The ²D terms of f¹¹ with a reversed quadrupole force: a test of Hund's first rule by pair counting

Eleven electrons occupy the 14 states of one l = 3 shell, without spin–orbit coupling. They interact with the Slater–Condon parameters F₂ = −20, F₄ = 9 and F₆ = 1 (F₂ = F²/225, F₄ = F⁴/1089, F₆ = F⁶/7361.64, and F⁰ is dropped). Bound E, the lowest of the two ²D terms, and compare it with the term that Hund's rules pick.

Bounds are rounded outwards (lower ones down, upper ones up). Gaps and percentages come from the printed numbers.

H = Σ V_λ n_λ, where n_λ counts the pairs of orbital angular momentum λ, and the V_λ for λ = 0, 1, … are
¹S: 60 F₂ + 198 F₄ + 1716 F₆ = 2298
³P: 45 F₂ + 33 F₄ − 1287 F₆ = −1890
¹D: 19 F₂ − 99 F₄ + 715 F₆ = −556
³F: −10 F₂ − 33 F₄ − 286 F₆ = −383
¹G: −30 F₂ + 97 F₄ + 78 F₆ = 1551
³H: −25 F₂ − 51 F₄ − 13 F₆ = 28
¹I: 25 F₂ + 9 F₄ + F₆ = −418
Hund's term ⁴I occurs once and contains the determinant with m = 3, …, −3 up and m = 3, 2, 1, 0 down. That has n₀ = 4/7, n₁ = 36/7, n₂ = 20/7, n₃ = 38/3, n₄ = 36/7, n₅ = 445/21 and n₆ = 52/7, so E(⁴I) = −9382.

Minimizing ⟨H⟩ over mean n_λ ≥ 0, under conditions that every state obeys, bounds E from below. Of the 55 pairs, spin 1/2 makes Y = n₁ + n₃ + n₅ = S(S + 1)/2 + 3·11·9/8 = 75/2 triplets. L = 2 fixes X = 2 n₁ + 6 n₂ + 12 n₃ + 20 n₄ + 30 n₅ + 42 n₆ at 6 + 11·9·12 = 1194. So E ≥ −51886, at n₁ = 333/14, n₅ = 96/7 and n₆ = 35/2. The squares of the charge and spin multipoles of rank k ≤ 6 can't be negative: G_k = 11 + 2 Σ R_k n_λ ≥ 0 and G′_k = 33 + 2 (Σ_(λ odd) − 3 Σ_(λ even)) R_k n_λ ≥ 0, with the 6j symbol R_k = 7(−1)^λ{3 3 λ; 3 3 k}. The three holes form pairs too. In a channel of w = 2λ + 1 (singlet) or 3(2λ + 1) (triplet) states, reordering the operators counts h_λ = n_λ + w(1 − 2·11/14) ≥ 0 of them, so n₀ ≥ 4/7, n₁ ≥ 36/7, n₂ ≥ 20/7, n₃ ≥ 12, n₄ ≥ 36/7, n₅ ≥ 132/7 and n₆ ≥ 52/7. With v particles unpaired (the seniority), the quasi-spin Casimir gives n₀ = (11 − v)(5 − v)/28. Only v = 3 occurs here, so n₀ = 4/7.

Each step imposes the violated condition that raises the bound most. Only the closest runners-up are named, and bounds come from the unrounded minima.
1. G₆ = 11 + (1716 n₀ − 1287 n₁ + 715 n₂ − 286 n₃ + 78 n₄ − 13 n₅ + n₆)/858 is −24.9 there. Imposing G₆ ≥ 0 gives E ≥ −30769, at n₁ ≈ 12.12, n₂ ≈ 9.07, n₅ ≈ 25.38 and n₆ ≈ 8.43. In its place, n₄ ≥ 36/7 would give −34010, G′₁ (which was −83) would give −35881 and n₃ ≥ 12 would give −42022.
2. Imposing n₄ ≥ 36/7 gives E ≥ −18380, at n₁ ≈ 11.11, n₂ ≈ 6.71, n₄ = 36/7, n₅ ≈ 26.39 and n₆ ≈ 5.64. In its place, G′₂ (which was −8.3) would give −26589, n₃ ≥ 12 would give −27390 and G₄ (which was −6.3) would give −27594.
3. Imposing n₃ ≥ 12 gives E ≥ −15001, at n₁ ≈ 6.98, n₂ ≈ 3.93, n₃ = 12, n₄ = 36/7, n₅ ≈ 18.52 and n₆ ≈ 8.43. In its place, G′₃ (which was −22) would give −15283.
4. Imposing n₀ ≥ 4/7 gives E ≥ −13856, at n₀ = 4/7, n₁ ≈ 7.26, n₂ ≈ 3.05, n₃ = 12, n₄ = 36/7, n₅ ≈ 18.24 and n₆ ≈ 8.74. In its place, n₅ ≥ 132/7 would give −14390.
5. Imposing n₅ ≥ 132/7 gives E ≥ −12746, at n₀ = 4/7, n₁ = 93/14, n₂ = 74/21, n₃ = 12, n₄ = 36/7, n₅ = 132/7 and n₆ = 347/42. In its place, G′₁ (which was −0.22) would give −13813.
Now all 19 hold. The linear program's multipliers give a certificate, in which no term after the first is negative in this sector. Using Σ n_λ = 55,
H = −12746 + (6160/3) h₄ + (4406/3) h₃ + 2877 h₀ + (5432/3) h₅ − (3956/3) (Y − 75/2) + (23/6) (X − 1194) ≥ −12746.

The best ²D vector in 15 determinants, with n_λ ≈ 0.57, 5.49, 4.29, 12.18, 5.21, 19.83, 7.43, gives E ≤ −10586. Its excess of 2160 over −12746 comes from the certificate's terms (multiplier times value in the unrounded state), led by (5432/3)·0.976 for h₅ (82%), (4406/3)·0.179 for h₃ (12%) and (6160/3)·0.0629 for h₄ (6%). The linear program (3 ms) leaves a gap of 179% of 1204, that vector's distance to ⁴I. For O cubic in the fermion operators, O†O + OO† ≥ 0 has no three-body part. These T1 and T2 conditions (80 ms) don't change the figure.
So −3364 ≤ E − E(⁴I) ≤ −1204. The trial state proves that ⁴I isn't the ground term.

Lower and upper bounds on the lowest term of each of these types, measured from ⁴I:
term | how many | linear program | + T1, T2 | at most
²P | 1 | −3380 | −3380 | 438
²D | 2 | −3364 | −3364 | −1204
²F | 2 | −3341 | −3341 | −2803
²G | 2 | −3311 | −3268 | −2206
²H | 2 | −3175 | −2817 | −904
²I | 1 | −2450 | −2241 | −68
²K | 1 | −1491 | −1491 | 1038
²L | 1 | −395 | −395 | −394